Euler–Rayleigh sums for a confined well in two dimensions

(a) A particle in two dimensions is kept in r < 1, with ∂ψ/∂n = −4ψ at r = 1. It has H = p² − λv, with ħ = 1 and v = 1 − r. Enclose the coupling λ₁ above which it has a negative level. Also bound the next such coupling λ₂ with the same symmetry.
(b) As in (a), with v = 1 − r².
(c) As in (a), with v = 1 − r⁴.

Bounds are rounded outwards (lower ones down, upper ones up). Gaps and percentages come from the rounded numbers as printed.

(a) The lowest state f is radial. Here ∇²f = f″ + f′/r, with weight r. The wall sets f′(1) = −4f(1). The regular solution of −∇²f = λvf is Σ(−λ)ᵏfₖ, with f₀ = 1, and each rⁿ in vfₖ puts rⁿ⁺²/((n + 2)²) into fₖ₊₁. With cₖ = fₖ(1) + fₖ′(1)/4, Σ(−λ)ᵏcₖ is entire of order ½ and equals Π(1 − λ/λⱼ). Newton's identities give sₖ = Σλⱼ⁻ᵏ, and sₖ^(−1/k) < λ₁ < sₖ₋₁/sₖ.

Order 1:
  f₁ = r²/4 − r³/9
  c₁ = 3/8 − 7/36 = 13/72
  s₁ = c₁ = 13/72
so λ₁ ≥ 5.53.

Order 2:
  f₂ = r⁴/64 − 13r⁵/900 + r⁶/324
  c₂ = 1/32 − 13/400 + 5/648 = 419/64800
  s₂ = c₁s₁ − 2c₂ = 169/5184 − 419/32400 = 2549/129600
so λ₁ ≥ 7.13 and λ₁ ≤ 9.181.

Order 3:
  f₃ = r⁶/2304 − 433r⁷/705600 + 71r⁸/259200 − r⁹/26244
  c₃ = 5/4608 − 4763/2822400 + 71/86400 − 13/104976 = 392659/4115059200
  s₃ = c₁s₂ − c₂s₁ + 3c₃ = 33137/9331200 − 5447/4665600 + 392659/1371686400 = 183119/68584320
so λ₁ ≥ 7.2082 and λ₁ ≤ 7.3665.

So 7.2082 ≤ λ₁ ≤ 7.3665, a gap of 2.2% of λ₁ itself. Numerically (uncertified) λ₁ ≈ 7.21543. On the same scale the lower bounds 5.5300, 7.1300 and 7.2082 miss it by 23%, 1.2% and 0.10%, and the upper bounds 9.1810 and 7.3665 by 27% and 2.1%.

Removing the first term from s₂, which works best, gives λ₂ ≥ (2549/129600 − 1/7.3665²)^(−1/2) ≥ 28.3, against about 51.1 (uncertified).

(b) Order 1:
  f₁ = r²/4 − r⁴/16
  c₁ = 3/8 − 1/8 = 1/4
  s₁ = c₁ = 1/4
so λ₁ ≥ 4.

Order 2:
  f₂ = r⁴/64 − 5r⁶/576 + r⁸/1024
  c₂ = 1/32 − 25/1152 + 3/1024 = 115/9216
  s₂ = c₁s₁ − 2c₂ = 1/16 − 115/4608 = 173/4608
so λ₁ ≥ 5.16 and λ₁ ≤ 6.659.

Order 3:
  f₃ = r⁶/2304 − 7r⁸/18432 + 89r¹⁰/921600 − r¹²/147456
  c₃ = 5/4608 − 7/6144 + 623/1843200 − 1/36864 = 473/1843200
  s₃ = c₁s₂ − c₂s₁ + 3c₃ = 173/18432 − 115/36864 + 473/614400 = 1441/204800
so λ₁ ≥ 5.2186 and λ₁ ≤ 5.3359.

So 5.2186 ≤ λ₁ ≤ 5.3359, a gap of 2.2% of λ₁ itself. Numerically (uncertified) λ₁ ≈ 5.22400. On the same scale the lower bounds 4.0000, 5.1600 and 5.2186 miss it by 23%, 1.2% and 0.10%, and the upper bounds 6.6590 and 5.3359 by 27% and 2.1%.

Removing the first term from s₂, which works best, gives λ₂ ≥ (173/4608 − 1/5.3359²)^(−1/2) ≥ 20.3, against about 36.5 (uncertified).

(c) Order 1:
  f₁ = r²/4 − r⁶/36
  c₁ = 3/8 − 5/72 = 11/36
  s₁ = c₁ = 11/36
so λ₁ ≥ 3.27.

Order 2:
  f₂ = r⁴/64 − 5r⁸/1152 + r¹²/5184
  c₂ = 1/32 − 5/384 + 1/1296 = 197/10368
  s₂ = c₁s₁ − 2c₂ = 121/1296 − 197/5184 = 287/5184
so λ₁ ≥ 4.25 and λ₁ ≤ 5.52.

Order 3:
  f₃ = r⁶/2304 − 23r¹⁰/115200 + 47r¹⁴/2032128 − r¹⁸/1679616
  c₃ = 5/4608 − 161/230400 + 47/451584 − 11/3359232 = 2004397/4115059200
  s₃ = c₁s₂ − c₂s₁ + 3c₃ = 3157/186624 − 2167/373248 + 2004397/1371686400 = 8622311/685843200
so λ₁ ≥ 4.3006 and λ₁ ≤ 4.4038.

So 4.3006 ≤ λ₁ ≤ 4.4038, a gap of 2.4% of λ₁ itself. Numerically (uncertified) λ₁ ≈ 4.30557. On the same scale the lower bounds 3.2700, 4.2500 and 4.3006 miss it by 24%, 1.3% and 0.12%, and the upper bounds 5.5200 and 4.4038 by 28% and 2.3%.

Removing the first term from s₂, which works best, gives λ₂ ≥ (287/5184 − 1/4.4038²)^(−1/2) ≥ 16.2, against about 29.1 (uncertified).